The spinless Salpeter equation for two quarks of mass 1.6 GeV in a string-breaking potential

In the continuum in three dimensions (ħ = c = 1, r in GeV⁻¹), H = 2√(p² + 2.56) + V(r), with V = −0.5/r + 4(1 − e^(−0.05r)). Bound the lowest level E for ℓ = 0, 1 and 3. Gaps are relative to the binding energy below 7.2.

Bounds are rounded outwards (lower ones down, upper ones up). Gaps and other percentages come from the printed numbers.

Two local substitutes for the root give lower bounds. One is Herbst's inequality, which in the sector ℓ is |p| ≥ C/r with C = 2Γ(ℓ/2 + 1)²/Γ(ℓ/2 + ½)². It's applied after √(p² + 2.56) ≥ s|p| + 1.6√(1 − s²) for any s in [0, 1]. The other uses that the square root is operator monotone: for any φ(r), 2.56 + p² ≥ M = 2.56 + φ′ + (2ℓ + 2)φ/r − φ², so H ≥ V + 2√M if M ≥ 0. From above, the root lies below each tangent (2.56 + p² + μ²)/(2μ), which gives a Schrödinger operator, and Ritz's method can take it exactly in momentum space. All bounds are proved in interval arithmetic. Brackets show the gap to the best bound on the other side.

For ℓ = 0, where the binding energy is about 3.71 (uncertified):
- With C = 2/π and s = 0.48, V + 0.96C/r ≥ 0.295, with its minimum at r ≈ 0.76, and the mass adds about 2.807, so E ≥ 3.10 (11%).
- φ = 0.5/r gives M = 0.25/r² + 2.56 and E ≥ 2.87 (17%), tightest at r ≈ 0.48.
- φ = 0.22/r + 1.12r/(1 + r) gives M = 0.1716/r² + 2.56 + 2.8672/(1 + r) − 1.12r/(1 + r)² − 1.2544r²/(1 + r)² and E ≥ 3.448 (1.2%), tightest at r ≈ 0.34 and 2.0.
- φ = 0.067/r + 1.184r/(1 + r) + 0.48e^(−2r) gives M = 0.062511/r² + 2.56 + 3.393344/(1 + r) − 1.184r/(1 + r)² − 1.401856r²/(1 + r)² + 0.89568e^(−2r)/r − 0.96e^(−2r) − 1.13664r e^(−2r)/(1 + r) − 0.2304e^(−4r) and E ≥ 3.475 (0.43%), tightest at r ≈ 0.52 and 2.1.
- The best φ solves a Klein–Gordon problem: a validated node count shows 2.56 + p² ≥ max(3.4825 − V, 0)²/4, so E ≥ 3.4825 (0.23%).
- The nonrelativistic tangent μ = 1.6 adds 3.2 to the level of p²/1.6 + V, at most 0.33503, so E ≤ 3.5351 (1.4%).
- The tangent μ = 1.79 adds about 3.22017 to the level of p²/1.79 + V, at most 0.29552, so E ≤ 3.5157 (0.89%).
- The radial function e^(−0.89r) has ⟨V⟩ ≈ −0.12601 and ⟨p²⟩ = 0.7921, so Jensen's inequality would put its kinetic term below 3.66175. Its momentum density, ∝ p²/(p² + 0.7921)⁴, gives about 3.62110, so E ≤ 3.4951 (0.34%).
- Polynomials of 4, 6 and 8 terms times e^(−2.5r) give E ≤ 3.51102, 3.49187 and 3.49096 (2.9 s).
So 3.4825 ≤ E ≤ 3.49096, a gap of 0.23%. The last Ritz step gained 11% of that.

For ℓ = 1, where the binding energy is about 3.28 (uncertified):
- With C = π/2 and s = 0.42, V + 0.84C/r ≥ 0.788, with its minimum at r ≈ 2.1, and the mass adds about 2.904, so E ≥ 3.69 (7.0%).
- φ = 1.5/r gives M = 2.25/r² + 2.56 and E ≥ 3.66 (7.9%), tightest at r ≈ 2.0.
- φ = 0.37/r + 0.305r e^(−0.1r) gives M = 0.9731/r² + 2.56 + 1.2993e^(−0.1r) − 0.0305r e^(−0.1r) − 0.093025r²e^(−0.2r) and E ≥ 3.907 (0.37%), tightest at r ≈ 1.9 and 5.0.
- φ = 0.36/r + 0.3014r e^(−0.1r) − 0.95e^(−2r) gives M = 0.9504/r² + 2.56 + 1.289992e^(−0.1r) − 0.03014r e^(−0.1r) − 0.09084196r²e^(−0.2r) − 3.116e^(−2r)/r + 1.9e^(−2r) + 0.57266r e^(−2.1r) − 0.9025e^(−4r) and E ≥ 3.9168 (0.074%), tightest at r ≈ 2.1 and 4.5.
- The best φ gives E ≥ 3.91851 (0.021%).
- The nonrelativistic tangent μ = 1.6 adds 3.2 to the level of p²/1.6 + V, at most 0.748422, so E ≤ 3.94843 (0.91%).
- The tangent μ = 1.79 adds about 3.220168 to the level of p²/1.79 + V, at most 0.708739, so E ≤ 3.92891 (0.32%).
- The radial function r e^(−0.83r) has ⟨V⟩ ≈ 0.344082 and ⟨p²⟩ = 0.6889, so Jensen's inequality would put its kinetic term below 3.604942. Its momentum density, ∝ p⁴/(p² + 0.6889)⁶, gives about 3.586141, so E ≤ 3.93023 (0.36%).
- Polynomials of 4, 6 and 8 terms times r e^(−1.5r) give E ≤ 3.9192311, 3.9192145 and 3.9192142 (3.2 s).
So 3.91851 ≤ E ≤ 3.9192142, a gap of 0.021%. The last Ritz step gained under 0.1% of that.

For ℓ = 3, where the binding energy is about 2.79 (uncertified):
- With C = 9π/8 and s = 0.47, V + 0.94C/r ≥ 1.429, with its minimum at r ≈ 4.2, and the mass adds about 2.825, so E ≥ 4.25 (5.7%).
- φ = 4/r gives M = 12/r² + 2.56 and E ≥ 4.23 (6.4%), tightest at r ≈ 4.1.
- φ = 0.35/r + 20.46r/(100 + r²) gives M = 2.3275/r² + 2.56 + 169.818/(100 + r²) − 459.5316r²/(100 + r²)² and E ≥ 4.4042 (0.18%), tightest at r ≈ 2.8 and 5.5.
- φ = 0.37/r + 8r/(100 + r²) + 1.511r/(10 + r) gives M = 2.4531/r² + 2.56 + 12.48086/(10 + r) + 66.08/(100 + r²) − 1.511r/(10 + r)² − 2.283121r²/(10 + r)² − 24.176r²/((10 + r)(100 + r²)) − 80r²/(100 + r²)² and E ≥ 4.4070 (0.075%), tightest at r ≈ 3.6 and 6.1.
- The best φ gives E ≥ 4.40877 (0.011%).
- The nonrelativistic tangent μ = 1.6 adds 3.2 to the level of p²/1.6 + V, at most 1.246537, so E ≤ 4.44654 (1.4%).
- The tangent μ = 1.83 adds about 3.228907 to the level of p²/1.83 + V, at most 1.187524, so E ≤ 4.41644 (0.27%).
- The radial function r³ e^(−0.91r) has ⟨V⟩ ≈ 0.7520405 and ⟨p²⟩ = 0.8281, so Jensen's inequality would put its kinetic term below 3.681359. Its momentum density, ∝ p⁸/(p² + 0.8281)¹⁰, gives about 3.6681897, so E ≤ 4.42024 (0.41%).
- Polynomials of 4, 6 and 8 terms times r³ e^(−1.5r) give E ≤ 4.4091143, 4.4090881 and 4.4090880 (3.4 s).
So 4.40877 ≤ E ≤ 4.4090880, a gap of 0.011%. The last Ritz step gained under 0.1% of that.

The step from ℓ = 0 to ℓ = 1 is therefore between 0.4275 and 0.4368 GeV.